Bosons with frustrated hopping on the breathing pyrochlore lattice at filling 1/2

Each site of the infinite breathing pyrochlore lattice (up and down tetrahedra share corners) holds any number of bosons, n = b†b. A site has 3 up bonds and 3 down bonds.
H = Σ_up K_ij + ½ Σ_down K_ij + Σ u_i, with K_ij = b_i†b_j + h.c. and u = (3/2)n(n − 1).
Bound e, the lowest energy per site at mean density ⟨n⟩ = 1/2.

Bounds and percentage ranges are rounded outwards (lower ends down, upper ends up). Gaps and other percentages come from the printed numbers.

Anderson's bound writes H as a sum of overlapping cluster Hamiltonians h, each at least its lowest level. A chemical potential handles the density: replacing u by v = u + 3.2n shifts e by 1.6. Each h conserves N = Σ n, so small N can be diagonalized (levels at or near the minimum are rounded down, to certified floors). For the tail of large N, h is bounded by a sum of one-site floors, since ±K_ij ≤ n_i + n_j.
An up bond has h = K₁₂ + (2/9)(v₁ + v₂). On |0, 2⟩, |1, 1⟩, |2, 0⟩ it is [94/45, √2, 0; √2, 64/45, √2; 0, √2, 94/45]. For N = 0…2 the lowest levels are 0, −0.2889, −0.272. For whole n the floor is (1/3)n² − (28/45)n ≥ 0.3n − 53/90 on each end, so h ≥ 0.3N − 53/45, which is at least −0.2778 from N = 3 on.
A down bond has 1/2 times the h of an up bond.
So e ≥ −1.6 + 3/2 × (−0.2889) + 3/2 × (−0.1445) ≥ −2.251.

Trial states bound e from above. The best Gutzwiller product of one-site states that was found has probabilities P(0), P(1), … ≈ 0.537, 0.427, 0.035, 0.001, <0.001, … with |⟨b⟩| = 0.66; its phases are optimized over a 4-site cell. From its unrounded amplitudes, on-site energy 0.113 and hopping −0.656 give e ≤ −0.543. Products of clusters of 2 sites, holding 1/3 of the up bonds, give −0.582. Those of 3 sites, holding 1/2 of the up bonds and 1/6 of the down bonds, give −0.583. Those of 4 sites, holding all the up bonds, give −0.601.

In the table, a cluster's bonds first have equal weights within a class, each with its share of its ends. Then each u, n and bond gets its own weight. The chemical potential is optimized for every entry. Sectors up to the listed N are certified one by one. A 4-clique is four mutually bonded sites. Gaps from the reweighted bounds to −0.601 are relative to T = 0.664, the size of the hopping energy in the cluster product.
clusters | sites | N ≤ | states in the largest sector | e ≥ (equal) | e ≥ (reweighted) | gap | seconds
bonds | 2, 2 | 24 | 25 | −2.251 | −2.251 | 248% | 0.4
pairs of adjacent bonds of one class | 3, 3 | 5 | 21 | −2.110 | −2.109 | 227% | 0.2
triangles | 3, 3 | 10 | 66 | −1.001 | −1.001 | 60% | 0.4
4-cliques | 4, 4 | 12 | 455 | −0.751 | −0.751 | 23% | 2

For the 4-cliques, leaving the weights of n or of u unoptimized gives −0.751 or −0.751. With all weights free, also making equivalent sites agree on every P(n) up to n = 4 adds nothing visible. Thus −0.751 ≤ e ≤ −0.601, and the Gutzwiller bound is too high by 8.7% to 32% of T.

With the hopping scaled by s, using reweighted 4-cliques:
s | e ≥ | Gutzwiller e ≤ | its largest |⟨b⟩|
1/4 | −0.188 | −0.105 | 0.56
1/2 | −0.376 | −0.235 | 0.61
3/4 | −0.563 | −0.383 | 0.64
5/4 | −0.938 | −0.710 | 0.67
3/2 | −1.126 | −0.882 | 0.68
2 | −1.501 | −1.235 | 0.69
As e is concave in s, the true hopping energy at s = 1 is at least (−1.501 + 0.601)/1 = −0.9 and at most (−0.601 + 0.188)/0.75 < −0.550.